Sharing out the kinetic energy in H₇⁶⁺ as a capped trigonal prism

Nuclei 1–3 (charge 1) are at height z = 1.2, 1.2 from the z axis, at azimuths 0°, 120° and 240°; nuclei 4–6 (charge 1) are at height z = −1.2, 1.2 from the z axis, at azimuths 0°, 120° and 240°; nucleus 7 (charge 1) is at (0,0,3.6). They are held fixed. An electron in ℝ³, at distances r₁, …, r₇ from them, has H = −½Δ − 1/r₁ − … − 1/r₇ in atomic units. How well do fragments of fewer than 7 nuclei bound its ground energy E from below?

Bounds are rounded outwards (lower ones down, upper ones up). Gaps, and the percentages of them closed, come from the printed bounds.

The point group C₃v makes the sites within {1–3} and {4–6} equivalent. The distances are
site | to 1 | to 2 | to 3 | to 4 | to 5 | to 6 | to 7
1 | 0 | 2.08 | 2.08 | 2.4 | 3.17 | 3.17 | 2.68
4 | 2.4 | 3.17 | 3.17 | 0 | 2.08 | 2.08 | 4.95
7 | 2.68 | 2.68 | 2.68 | 4.95 | 4.95 | 4.95 | 0

If H is an average of Hamiltonians with charges on fewer sites, E is at least the average of their ground energies, since H's ground state is a trial state for each of these fragments. If each fragment's weight is shared among its images under C₃v, it's enough to match the total charges 3 on {1–3}, 3 on {4–6} and 1 on {7}. Single atoms do best with charge 7 each and the weights 3/7, 3/7 and 1/7, which gives E ≥ −24.5. For more sites, a search with linear programs picks weights, and charges in steps of 0.5. Beyond pairs it skips some sets of sites, favouring the most spread out. Pairs are certified in spheroidal coordinates, larger fragments by Birman–Schwinger.

With nearest-neighbour pairs:
−½Δ − 3.5/r₁ − 3.5/r₂ (sites 2.08 apart) ≥ −7.87, weight 2/7
−½Δ − 3.5/r₁ − 3.5/r₇ (sites 2.68 apart) ≥ −7.45, weight 2/7
−½Δ − 3.5/r₄ − 3.5/r₅ (sites 2.08 apart) ≥ −7.87, weight 3/7
The charges add up: (2/7)(7) + (2/7)(3.5) = 3 on {1–3}; (3/7)(7) = 3 on {4–6}; (2/7)(3.5) = 1 on {7}. So E ≥ −(2/7)(7.87) − (2/7)(7.45) − (3/7)(7.87) ≥ −7.75.

With all pairs:
−½Δ − 3.5/r₁ − 3.5/r₅ (sites 3.17 apart) ≥ −7.24, weight 5/7
−½Δ − 3.5/r₁ − 3.5/r₇ (sites 2.68 apart) ≥ −7.45, weight 1/7
−½Δ − 3.5/r₄ − 3.5/r₇ (sites 4.95 apart) ≥ −6.84, weight 1/7
The charges add up: (5/7)(3.5) + (1/7)(3.5) = 3 on {1–3}; (5/7)(3.5) + (1/7)(3.5) = 3 on {4–6}; (1/7)(3.5) + (1/7)(3.5) = 1 on {7}. So E ≥ −(5/7)(7.24) − (1/7)(7.45) − (1/7)(6.84) ≥ −7.22.

With triples:
−½Δ − 2.5/r₁ − 2.5/r₂ − 2.5/r₆ (sites 2.08, 3.17, 3.17 apart) ≥ −5.29, weight 4/15
−½Δ − 2.5/r₁ − 2.5/r₅ − 2.5/r₆ (sites 3.17, 3.17, 2.08 apart) ≥ −5.29, weight 4/15
−½Δ − 2/r₁ − 2/r₅ − 2/r₇ (sites 3.17, 2.68, 4.95 apart) ≥ −3.43, weight 1/3
−½Δ − 2.5/r₁ − 2.5/r₅ − 2.5/r₇ ≥ −4.92, weight 2/15
The charges add up: (4/15)(5) + (4/15)(2.5) + (1/3)(2) + (2/15)(2.5) = 3 on {1–3}; (4/15)(2.5) + (4/15)(5) + (1/3)(2) + (2/15)(2.5) = 3 on {4–6}; (1/3)(2) + (2/15)(2.5) = 1 on {7}. So E ≥ −(4/15)(5.29) − (4/15)(5.29) − (1/3)(3.43) − (2/15)(4.92) ≥ −4.63.

With quadruples:
−½Δ − 2/r₁ − 2/r₂ − 2/r₄ − 2/r₆ (sites 2.08, 2.4, 3.17, 3.17, 3.17, 2.08 apart) ≥ −4.70, weight 3/8
−½Δ − 1.5/r₁ − 1.5/r₂ − 1.5/r₆ − 1.5/r₇ (sites 2.08, 3.17, 2.68, 3.17, 2.68, 4.95 apart) ≥ −3.11, weight 1/6
−½Δ − 2/r₁ − 2/r₂ − 2/r₆ − 2/r₇ ≥ −4.58, weight 1/8
−½Δ − 1.5/r₁ − 1.5/r₅ − 1.5/r₆ − 1.5/r₇ (sites 3.17, 3.17, 2.68, 2.08, 4.95, 4.95 apart) ≥ −2.86, weight 1/3
The charges add up: (3/8)(4) + (1/6)(3) + (1/8)(4) + (1/3)(1.5) = 3 on {1–3}; (3/8)(4) + (1/6)(1.5) + (1/8)(2) + (1/3)(3) = 3 on {4–6}; (1/6)(1.5) + (1/8)(2) + (1/3)(1.5) = 1 on {7}. So E ≥ −(3/8)(4.70) − (1/6)(3.11) − (1/8)(4.58) − (1/3)(2.86) ≥ −3.81.

All 7 nuclei together, with 13 Sturmian shells each, give −3.2569 ≤ E ≤ −3.2525 in 1.6 s. Gaps are measured from −3.2525.
fragments | site sets tried | lower | gap/(−E) | previous gap closed | added time
atoms | 3 | −24.5 | 653% | – | –
nearest-neighbour pairs | 3 | −7.75 | 138% | 79% | 0.2 s
all pairs | 6 | −7.22 | 122% | 12% | 0.2 s
triples | 8 | −4.63 | 42% | 65% | 14 s
quadruples | 6 | −3.81 | 17% | 60% | 20 s

By weight, the chosen pairs are 3.35 apart, against 2.93 over all 21 pairs. Searching again without one pair and its equivalents takes −7.22 to −7.43 for {1,5}, −7.39 for {4,7} and −7.22 for {1,7}. The pair bound lets each fragment choose its own state, with these uncertified moments:
state | ⟨−½Δ⟩ | ⟨1/r⟩ at 1–3 | ⟨1/r⟩ at 4–6 | ⟨1/r⟩ at 7
{1,5}, charges 3.5, 3.5 | 6.11 | 1.91 | 1.91 | –
{1,7}, charges 3.5, 3.5 | 6.06 | 1.93 | – | 1.93
{4,7}, charges 3.5, 3.5 | 6.12 | – | 1.85 | 1.85
all 7 | 0.56 | 0.663 | 0.500 | 0.329
On average they pay 6.10 of kinetic energy for 13.3 of attraction, where the real state pays 0.56 for 3.8.

The nuclei repel by at least 7.750, so the −7.75 from nearest-neighbour pairs, unlike the atoms' bound, puts this geometry above −0.5, the energy of hydrogen and 6 distant bare nuclei.